Ground-state bootstrap of a Kerr oscillator with three-photon driving

A bosonic mode a has, with no cut-off on the number of quanta,
  H = a†²a² + 2a†a − 0.5(a†³ + a³) − 0.25(a†²a + a†a²).
Bound its lowest eigenvalue E₀ on both sides.

Bounds, including derived ones, are rounded outwards (lower ones down, upper ones up). Widths and growth factors come from the printed numbers.

Means are taken in a ground state, averaged over complex conjugation, so they are real. The equation of motion is
  [a, H] = 2a†a² − 1.5a†² − 0.5a†a − 0.25a² + 2a
For y(m, n) = ⟨a†ᵐaⁿ⟩, stationarity is the recursion
  2(m − n) y(m + 1, n + 1) + 1.5n y(m + 2, n − 1) − 0.25(m − 2n) y(m + 1, n) − 0.25(2m − n) y(m, n + 1) − 1.5m y(m − 1, n + 2) + (m − n)(m + n + 1) y(m, n) + 1.5n(n − 1) y(m + 1, n − 2) + 0.25n(n − 1) y(m, n − 1) − 0.25m(m − 1) y(m − 1, n) − 1.5m(m − 1) y(m − 2, n + 1) + 0.5n(n − 2)(n − 1) y(m, n − 3) − 0.5m(m − 2)(m − 1) y(m − 3, n) = 0
Some of its first cases, as ⟨[O, H]⟩ = 0, are
  O = a: 2⟨a†a²⟩ − 1.75⟨a²⟩ − 0.5⟨a†a⟩ + 2⟨a⟩ = 0
  O = a²: 4⟨a†a³⟩ − 0.5⟨a³⟩ − 4⟨a†a²⟩ + 6⟨a²⟩ − 3.5⟨a⟩ = 0
  O = a†a²: 2⟨a†²a³⟩ + 1.5⟨a⁴⟩ − 3⟨a†a³⟩ − 0.75⟨a†²a²⟩ + 4⟨a†a²⟩ − 3⟨a²⟩ − 0.5⟨a†a⟩ = 0
  O = a³: 6⟨a†a⁴⟩ − 0.75⟨a⁴⟩ − 1.5⟨a†a³⟩ − 4.5⟨a†²a²⟩ + 12⟨a³⟩ − 1.5⟨a²⟩ − 9⟨a†a⟩ − 3 = 0
No operator lowers the ground energy, so ⟨O†[H, O]⟩ ≥ 0:
  O = a: −2⟨a†²a²⟩ + 1.5⟨a³⟩ + 0.75⟨a†a²⟩ − 2⟨a†a⟩ ≥ 0
  O = a†: 2⟨a†²a²⟩ − 1.5⟨a³⟩ − 0.75⟨a†a²⟩ + 6⟨a†a⟩ − ⟨a⟩ + 2 ≥ 0
  O = a†a: 4.5⟨a³⟩ + 0.25⟨a†a²⟩ ≥ 0
  O = a²: −4⟨a†³a³⟩ + 3⟨a†a⁴⟩ + 1.5⟨a†²a³⟩ − 6⟨a†²a²⟩ + 3⟨a³⟩ + 0.5⟨a†a²⟩ ≥ 0
  O = a†²: 4⟨a†³a³⟩ − 3⟨a†a⁴⟩ − 1.5⟨a†²a³⟩ + 30⟨a†²a²⟩ − 9⟨a³⟩ − 7.5⟨a†a²⟩ + 48⟨a†a⟩ − 6⟨a⟩ + 12 ≥ 0

For a short certificate, H equals −0.142 + v†Gv, where the positive pivots of G's Gaussian elimination show that it is a sum of squares:
  v = (a², a†², a, a†, 1), G = [0.9695, 0, −0.2565, −0.271, −0.026; 0, 0.0305, −0.229, 0.0065, 0.0037; −0.2565, −0.229, 1.8008, 0.0223, −0.0211; −0.271, 0.0065, 0.0223, 0.0772, 0.0081; −0.026, 0.0037, −0.0211, 0.0081, 0.0038], pivots ≈ 0.97, 0.031, 0.014, 3.7×10⁻⁵, 0.0026
So E₀ ≥ −0.142.

By themselves, squares O†O with O above degree 2 add nothing, since their leading terms can't cancel. They count in the rows that impose both ⟨O†O⟩ ≥ 0 and ⟨O†[H, O]⟩ ≥ 0. The table has the least and greatest ⟨H⟩ that the constraints allow, for all O up to a degree, from exactly checked semidefinite duals. The width between them is relative to 0.136, the best upper bound's gain over the best coherent state, whose energy is about 0.

constraints | free moments | lower | upper | width | seconds
squares only | 8 | −0.1383 | none | — | 0.02
both, degree 2 | 8 | −0.1383 | −0.065 | 0.54 | 0.04
both, degree 3 | 11 | −0.13638 | −0.112 | 0.18 | 0.07
both, degree 4 | 14 | −0.135807755 | −0.135807661 | 6.9×10⁻⁷ | 0.1

A trial state with 70 oscillator states gives E₀ ≤ −0.135807727. With constraints left out at degree 3, each bound's distance from the opposite end of the best interval, [−0.135807755, −0.135807727], grows by the factor in brackets:

restriction | lower | upper
O above degree 2 only annihilates | −0.1383 (×4.4) | −0.103 (×1.4)
O above degree 2 has at most one creation operator | −0.1379 (×3.7) | −0.104 (×1.3)
⟨O†[H, O]⟩ ≥ 0 only to degree 2, stationarity kept | −0.1378 (×3.5) | −0.104 (×1.3)
⟨O†O⟩ only to degree 2 | −0.1383 (×4.4) | −0.070 (×2.8)

With ⟨H⟩ at most the trial state's energy, the constraints bound other means, beside uncertified values.

mean of | certified at degree 3 | an optimum with squares only
a†a | [0.0394, 0.0413] | 0.042
a†²a² | [0.0835, 0.0863] | 0.090
a† + a | [0.0478, 0.0494] | 0.051
a†² + a² | [0.0738, 0.0762] | 0.081

The vacuum gives E₀ ≤ 0. The ratio ⟨a†²a²⟩/⟨a†a⟩² is in [48.9, 55.6], so the quanta are bunched.